First stop band for sound in a laminate of five layers

Longitudinal waves cross an infinite laminate of period 1, obeying −(p u′)′ = λ w u with λ = (2πν)². Its layers have thicknesses d = 0.4, 0.05, 0.2, 0.1 and 0.25, moduli p = 10, 2, 5, 2 and 4, and densities w = 12, 5, 2, 5 and 3. Bound the frequencies ν₁ and ν₂ at the edges of the first gap.

Bounds are rounded outwards (lower ones down, upper ones up). Percentages come from the printed numbers, and those after “at least” are rounded down.

The edges are the two lowest antiperiodic eigenvalues λⱼ = 1/xⱼ, and by Hadamard's theorem the period's transfer matrix has (2 + tr T)/4 = Π(1 − λxⱼ). A layer with r = d/p, m = wd and φ² = λrm multiplies (u, pu′) by [[cos φ, r sin φ/φ], [−λm sin φ/φ, cos φ]]. The running product T is a power series with exact rational coefficients, shown here cut short and rounded:

through layer | r | m | T₁₁ | T₁₂ | T₂₁ | T₂₂
1 | 0.04 | 4.8 | 1 − 0.096λ + 0.001536λ² | 0.04 − 0.00128λ | −4.8λ + 0.1536λ² | 1 − 0.096λ + 0.001536λ²
2 | 0.025 | 0.25 | 1 − 0.219125λ + 0.0058026λ² | 0.065 − 0.0038310λ | −5.05λ + 0.19286λ² | 1 − 0.109125λ + 0.0021680λ²
3 | 0.04 | 0.4 | 1 − 0.429125λ + 0.015819λ² | 0.105 − 0.0088227λ | −5.45λ + 0.32198λ² | 1 − 0.143125λ + 0.0046535λ²
4 | 0.05 | 0.5 | 1 − 0.714125λ + 0.038444λ² | 0.155 − 0.017500λ | −5.95λ + 0.60675λ² | 1 − 0.208125λ + 0.011099λ²
5 | 0.0625 | 0.75 | 1 − 1.1094λ + 0.096100λ² | 0.2175 − 0.034629λ | −6.7λ + 1.2877λ² | 1 − 0.34781λ + 0.030101λ²

The full, unrounded product has
(2 + tr T)/4 ≈ 1 − 0.3643125 λ + 0.03155021 λ² − 0.001089018 λ³ + 2.015562×10⁻⁵ λ⁴ − 2.322005×10⁻⁷ λ⁵ + …

The xⱼ are the Green's operator's eigenvalues, all positive, and Newton's identities give its traces sₙ = Σ xⱼⁿ:
s₁ = Σr Σm/4 = 0.2175×6.7/4 = 0.3643125
s₂ ≈ 0.3643125 s₁ − 0.03155021 × 2 ≈ 0.06962318
s₃ ≈ 0.3643125 s₂ − 0.03155021 s₁ + 0.001089018 × 3 ≈ 0.01713751
s₄ ≈ 0.3643125 s₃ − 0.03155021 s₂ + 0.001089018 s₁ − 2.015562×10⁻⁵ × 4 ≈ 0.004362904
s₅ ≈ 0.3643125 s₄ − 0.03155021 s₃ + 0.001089018 s₂ − 2.015562×10⁻⁵ s₁ + 2.322005×10⁻⁷ × 5 ≈ 0.001118407

Since x₁ ≤ s₁, ν₁ ≥ 0.263 (Lyapunov, Krein). The ratio sₙ/sₙ₋₁ bounds x₁ from below, being a weighted mean of the xⱼ. Likewise the roots of (s₃ − xs₂)(s₅ − xs₄) = (s₄ − xs₃)² are Ritz values, and bound x₁ and x₂ from below. From these s₂ to s₅, x² − 0.307774x + 0.0130929 ≈ 0, so x₁ ≥ 0.25678 and x₂ ≥ 0.0509. Each leaves less of s₅ for the other: x₁⁵ + x₂⁵ ≤ s₅, with x₂ ≤ x₁, gives x₁ ≤ 0.25686 and x₂ ≤ 0.0728. The exact traces confirm all four. Without rounding, in terms of ν = 1/(2π√x), and ending at other traces, against a true gap of about 0.3500 (uncertified, from the roots of 2 + tr T):

last trace | ν₁ | ν₂ | share of the gap proved
1 | ≥ 0.263 | ≥ 0.372 | none
2 | [0.309, 0.365] | ≥ 0.373 | 2.29%
3 | [0.3134, 0.3208] | ≥ 0.440 | 34.1%
4 | [0.31394, 0.31476] | [0.510, 0.948] | 55.8%
5 | [0.314031, 0.314076] | [0.593, 0.705] | 79.7%
6 | [0.3140391, 0.3140414] | [0.640, 0.673] | 93.1%
7 | [0.3140395, 0.3140397] | [0.6579, 0.6659] | 98.2%
8 | [0.3140396, 0.3140397] | [0.6625, 0.6645] | 99.6%
9 | [0.3140396, 0.3140397] | [0.66371, 0.66416] | 99.9%

Nine traces take 16 ms and forbid 0.3140397 < ν < 0.66371, a band 72% as wide as its central frequency. By their upper bounds, the two edges supply at least 70% and 15% of s₁, and 98% and 1.1% of s₃. The travel time is Σ√(rm) ≈ 0.438 + 0.0791 + 0.126 + 0.158 + 0.217, so Bragg's condition gives ν ≈ 0.491, inside the gap.